Intermediate Hamiltonians for the exponential well

In the continuum in three dimensions, H = −∇² + V(r) (ħ = 1, mass ½), with V(r) = −400e^(−r). Bound the lowest level E with ℓ = 0 and with ℓ = 1, by splitting off a solvable Coulomb Hamiltonian H₀ and projecting the rest on N functions. Errors, in brackets, are relative to the binding energy.

Bounds are rounded outwards (lower ones down, upper ones up), and the Sturmians' κ and Z in the safe direction. Errors come from the printed numbers.

Write H = H₀ + W with W > 0. By Cauchy–Schwarz, W ≥ Σ|i⟩(B⁻¹)ᵢⱼ⟨j| for any N functions, where Bᵢⱼ = ⟨i|1/W|j⟩. Bazley takes H₀'s lowest eigenstates, so the levels are bounded below by those of an N×N matrix, but capped at the first level of H₀ that is left out. Ritz's upper bound uses ⟨i|W|j⟩ in place of B⁻¹. Integrals and eigenvalues are enclosed in interval arithmetic, and errors are measured from the middle of a validated node count's interval. The tables give that matrix's lowest eigenvalue, the cap, and the resulting bounds.

For ℓ = 0, −283.704143 < E < −283.704142, and the next level is between −210.371 and −210.370. The base potential −156/r leaves W = 156/r − 400e^(−r). H₀'s levels begin −6084, −1521 and −676, and its first two reduced radial functions are r e^(−78r) and (1 − 39r)r e^(−39r). In the first, ⟨1/W⟩ ≈ 0.00013180571, whose inverse 7586.92 replaces ⟨W⟩ ≈ 11775.6. For N = 2, with normalized functions, B ≈ [[0.0001318057, −0.00005484754], [−0.00005484754, 0.0006273100]] and B⁻¹ ≈ [[7873.38, 688.393], [688.393, 1654.30]].
N | matrix's lowest | cap | lower | Ritz | lower, next level
1 | 1502.9 | −1521 | −1521 (436%) | 5692 (2110%) | −1521 (623%)
2 | −115.5 | −676 | −676 (138%) | 10 (104%) | −676 (221%)
3 | −272.1 | −380.25 | −381 (34%) | −251 (12%) | −381 (81%)
4 | −284.79 | −243.36 | −284.8 (0.39%) | −282.5 (0.42%) | −244 (16%)
6 | −284.464 | −6084/49 | −284.47 (0.27%) | −283.23 (0.17%) | −211.23 (0.41%)
The cap sets the lower bound on E at N = 1, 2 and 3.

The deeper base −230/r, tuned for N = 6, has the levels −13225, −3306.25 and −13225/9. In its lowest state, ⟨1/W⟩ ≈ 0.0000584536, whose inverse 17107.6 replaces ⟨W⟩ ≈ 26055.2. For N = 2, with normalized functions, B ≈ [[0.0000584536, −0.0000228814], [−0.0000228814, 0.000252069]] and B⁻¹ ≈ [[17737.9, 1610.14], [1610.14, 4113.33]].
N | matrix's lowest | cap | lower | Ritz | lower, next level
1 | 3882.6 | −3306.25 | −3307 (1070%) | 12831 (4620%) | −3307 (1470%)
2 | 205.2 | −13225/9 | −1470 (418%) | 449 (258%) | −1470 (599%)
3 | −199.8 | −826.5625 | −827 (192%) | −158 (44%) | −827 (293%)
4 | −273.5 | −529 | −529 (86%) | −264 (6.9%) | −529 (151%)
6 | −284.197 | −13225/49 | −284.20 (0.17%) | −283.39 (0.11%) | −270 (28%)
The cap sets the lower bound on E at N = 1, 2, 3 and 4.

Bound Coulomb states are not complete, but the Sturmians Sₙ, which are r e^(−κr) times Laguerre polynomials orthonormal in the weight 1/r, are. With a base −Z/r, they make H₀ + κ² diagonal, with entries 2κ(n + 1) − Z for n = 0, 1, …. Projecting W on Sₙ/r then proves E ≥ −κ² if that diagonal plus B⁻¹ is positive, and no omitted entry is negative. Any Z ≥ 148 keeps W positive, and Z is taken about as large as the omitted entries allow. The Ritz column uses its own κ, at which −κ² is its result, with a safety margin of 0.00002%. For N = 1, κ = 39 and Z = 156 give the entries −78 and 0, and B⁻¹ ≈ 145.798 lifts the first to 68. For N = 2, κ = 26 and Z = 156 give the entries −104, −52 and 0. Then B ≈ [[0.00710557, −0.000541127], [−0.000541127, 0.00794841]], and the sum [[37.4681, 9.63114], [9.63114, 74.4670]] has determinant 2700.
N | κ | Z | lower | Sturmian Ritz | time
1 | 39 | 156 | −1521 (436%) | −176 (38%) | 50 ms
2 | 26 | 156 | −676 (138%) | −257 (9.4%) | 0.2 s
3 | 19.5 | 156 | −381 (34%) | −278.8 (1.7%) | 0.3 s
4 | 16.84373 | 168 | −283.7113 (0.0025%) | −283.24 (0.16%) | 0.4 s
6 | 16.84351946 | 235 | −283.7041478 (1.9×10⁻⁶%) | −283.70399 (0.000054%) | 0.4 s
From below, four Sturmians beat the best result with six bound states.

For ℓ = 1, −238.043166 < E < −238.043164, and the next level is between −179.751 and −179.750. With the base −156/r, H₀'s levels begin −1521, −676 and −380.25, and its first two reduced radial functions are r²e^(−39r) and (1 − 13r)r²e^(−26r). In the first, ⟨1/W⟩ ≈ 0.000504996, whose inverse 1980.21 replaces ⟨W⟩ ≈ 2666.68. For N = 2, with normalized functions, B ≈ [[0.0005049960, −0.0002360039], [−0.0002360039, 0.001722525]] and B⁻¹ ≈ [[2115.68, 289.870], [289.870, 620.258]].
N | matrix's lowest | cap | lower | Ritz | lower, next level
1 | 459.2 | −676 | −676 (184%) | 1146 (581%) | −676 (276%)
2 | −166.2 | −380.25 | −381 (60%) | −103 (57%) | −381 (112%)
3 | −237.439 | −243.36 | −243.4 (2.3%) | −226 (5.1%) | −244 (36%)
4 | −238.04909 | −169 | −238.0491 (0.0025%) | −238.0372 (0.0025%) | −183.5 (2.1%)
6 | −238.04903 | −95.0625 | −238.0491 (0.0025%) | −238.0378 (0.0023%) | −179.88 (0.072%)
The cap sets the lower bound on E at N = 1, 2 and 3.

The deeper base −240/r, tuned for N = 6, has the levels −3600, −1600 and −900. In its lowest state, ⟨1/W⟩ ≈ 0.000188636, whose inverse 5301.22 replaces ⟨W⟩ ≈ 6816.26. For N = 2, with normalized functions, B ≈ [[0.0001886358, −0.00007457129], [−0.00007457129, 0.0005281878]] and B⁻¹ ≈ [[5614.58, 792.685], [792.685, 2005.18]].
N | matrix's lowest | cap | lower | Ritz | lower, next level
1 | 1701.2 | −1600 | −1600 (572%) | 3217 (1450%) | −1600 (790%)
2 | 80.3 | −900 | −900 (278%) | 206 (187%) | −900 (401%)
3 | −176.9 | −576 | −576 (142%) | −149 (37%) | −576 (220%)
4 | −230.83 | −400 | −400 (68%) | −225 (5.5%) | −400 (123%)
6 | −238.04437 | −225 | −238.0444 (0.00052%) | −238.0407 (0.0010%) | −225 (25%)
The cap sets the lower bound on E at N = 1, 2, 3 and 4.

With Sturmians, the entries are 2κ(n + 2) − Z. For N = 1, κ = 26 and Z = 156 give the entries −52 and 0, and B⁻¹ ≈ 126.635 lifts the first to 75. For N = 2, κ = 19.5 and Z = 156 give the entries −78, −39 and 0. Then B ≈ [[0.008514352, −0.001310927], [−0.001310927, 0.01014571]], and the sum [[41.8327, 15.4836], [15.4836, 61.5645]] has determinant 2300.
N | κ | Z | lower | Sturmian Ritz | time
1 | 26 | 156 | −676 (184%) | −163 (32%) | 40 ms
2 | 19.5 | 156 | −381 (60%) | −219 (8.0%) | 0.1 s
3 | 15.6 | 156 | −243.4 (2.3%) | −234.7 (1.4%) | 0.2 s
4 | 15.428673 | 185 | −238.04396 (0.00033%) | −237.85 (0.081%) | 0.2 s
From below, four Sturmians beat the best result with six bound states.